The order of the levels of a linear potential with an exponential centre

In the continuum in three dimensions, H = −∇² + V(r) (ħ = 1, mass ½), with V(r) = r + e^(−3r). A level's label starts with its number of radial nodes plus one. In what order do the lowest levels come, and how short a proof does each step have?

Bounds are rounded outwards (lower ones down, upper ones up), and each staircase's heights away from the curve that it bounds, sometimes with an extra margin. Gaps between levels come from the printed numbers.

At a fixed energy ε, the reduced radial function obeys w″ = Qw, with Q = ℓ(ℓ + 1)/r² + (V − ε). By Sturm's theorem its zeros count the sector's levels below ε, and raising Q can only remove zeros. So a staircase above Q can prove that one level is below ε, and a staircase below Q that the next is above. The table lists consecutive levels from a validated integration, with the running number of states, not counting spin. It then gives the uncertified kinetic energy, the gap to the next level, between the middles of their intervals and relative to the lower one's kinetic energy, a separating ε, and the fewest steps found for the two staircases, with at most 60 each and round radii.

level | E between | states | ⟨T⟩ | gap | ε | steps
1s | 2.3782 and 2.3783 | 1 | 0.751 | 132% | 2.9 | 5 + 2
1p | 3.369 and 3.370 | 4 | 1.11 | 67% | 3.7 | 10 + 5
2s | 4.115 and 4.116 | 5 | 1.35 | 10% | 4.18 | 42 + 24
1d | 4.250 and 4.251 | 10 | 1.41 | 46% | 4.6 | 8 + 10
2p | 4.892 and 4.893 | 13 | 1.62 | 9.8% | 5 | 38 + 31
1f | 5.051 and 5.052 | 20 | 1.68 | 29% | 5.3 | 10 + 11
3s | 5.5428 and 5.5429 | 21 | 1.83 | 4.9% | – | none found
2d | 5.6323 and 5.6324 | 26 | 1.87 | 8.7% | 5.75 | 33 + 33
1g | 5.794 and 5.795 | 35 | 1.93 | – | – | –

Three of these pairs of staircases are written out below. On a step of height ±k², let a be k times its length. Then y = w′/w becomes k(y + k tanh a)/(k + y tanh a) for +k², and k(y − k tan a)/(k + y tan a) for −k². w starts at zero, and the last step adds a zero if it's entered with y < −k. A wall is an infinitely high step, which starts w at zero or ends the count. Each row gives the radius where a step ends, its height (proved in interval arithmetic), a, the new y and the zeros so far. The proof itself uses unrounded a and y.

For 1p < 3.7, Q = 2/r² − 3.7 + r + e^(−3r), and a staircase above Q must give at least one zero:
r | height | a | y | zeros
0.35 | wall | – | ∞ | 0
0.64 | 13.33 | 1.059 | 4.650 | 0
0.92 | 1.97 | 0.3930 | 2.311 | 0
1.2 | −0.35 | 0.1657 | 1.338 | 0
2.2 | −1.08 | 1.039 | −0.1345 | 0
2.6 | −0.8 | 0.3578 | −0.4968 | 0
3.1 | −0.39 | 0.3122 | −0.9397 | 0
3.7 | 0.15 | 0.2324 | −1.908 | 0
5.5 | 1.87 | 2.461 | 1.494 | 1
∞ | wall | – | – | 1

For 2s > 3.7, Q = −3.7 + r + e^(−3r), and a staircase below Q must give at most one zero:
r | height | a | y | zeros
2.25 | −3.01 | 3.904 | 1.818 | 1
2.9 | −1.45 | 0.7827 | 0.2480 | 1
3.5 | −0.81 | 0.5400 | −0.2502 | 1
4.3 | −0.21 | 0.3666 | −0.5392 | 1
∞ | 0.59 | – | k ≈ 0.7681 | 1

For 1d < 4.6, Q = 6/r² − 4.6 + r + e^(−3r), and a staircase above Q must give at least one zero:
r | height | a | y | zeros
0.85 | wall | – | ∞ | 0
1.35 | 4.64 | 1.077 | 2.719 | 0
1.8 | 0.06 | 0.1102 | 1.238 | 0
3 | −0.93 | 1.157 | −0.2445 | 0
3.6 | −0.53 | 0.4368 | −0.6931 | 0
4.3 | 0.03 | 0.1212 | −1.300 | 0
5.8 | 1.38 | 1.762 | 4.464 | 1
∞ | wall | – | – | 1

For 2p > 4.6, Q = 2/r² − 4.6 + r + e^(−3r), and a staircase below Q must give at most one zero:
r | height | a | y | zeros
0.55 | 2.75 | 0.9121 | 2.296 | 0
0.89 | −1.12 | 0.3598 | 1.045 | 0
2.8 | −2.22 | 2.846 | 1.907 | 1
3.2 | −1.55 | 0.4980 | 0.6710 | 1
3.6 | −1.21 | 0.4400 | 0.1190 | 1
4 | −0.85 | 0.3688 | −0.2261 | 1
4.4 | −0.48 | 0.2771 | −0.4664 | 1
4.9 | −0.1 | 0.1581 | −0.6757 | 1
5.9 | 0.38 | 0.6164 | −0.8469 | 1
∞ | 1.35 | – | k ≈ 1.162 | 1

For 1f < 5.3, Q = 12/r² − 5.3 + r + e^(−3r), and a staircase above Q must give at least one zero:
r | height | a | y | zeros
1.1 | wall | – | ∞ | 0
1.6 | 5.755 | 1.199 | 2.878 | 0
2 | 0.996 | 0.3992 | 1.555 | 0
2.4 | −0.297 | 0.2180 | 0.8790 | 0
3.5 | −0.815 | 0.9931 | −0.2028 | 0
4 | −0.549 | 0.3705 | −0.5490 | 0
4.5 | −0.207 | 0.2275 | −0.9079 | 0
5.2 | 0.344 | 0.4106 | −1.708 | 0
7.2 | 2.132 | 2.920 | 1.573 | 1
∞ | wall | – | – | 1

For 3s > 5.3, Q = −5.3 + r + e^(−3r), and a staircase below Q must give at most two zeros:
r | height | a | y | zeros
1.8 | −4.61 | 3.865 | 2.432 | 1
2.3 | −3.5 | 0.9354 | −0.03788 | 1
3.5 | −3 | 2.078 | 2.959 | 2
3.9 | −1.81 | 0.5381 | 0.9322 | 2
4.3 | −1.41 | 0.4750 | 0.2291 | 2
4.6 | −1.01 | 0.3015 | −0.07789 | 2
4.9 | −0.71 | 0.2528 | −0.3028 | 2
5.3 | −0.41 | 0.2561 | −0.5369 | 2
5.8 | −0.01 | 0.05000 | −0.7411 | 2
6.8 | 0.49 | 0.7000 | −0.8830 | 2
∞ | 1.49 | – | k ≈ 1.221 | 2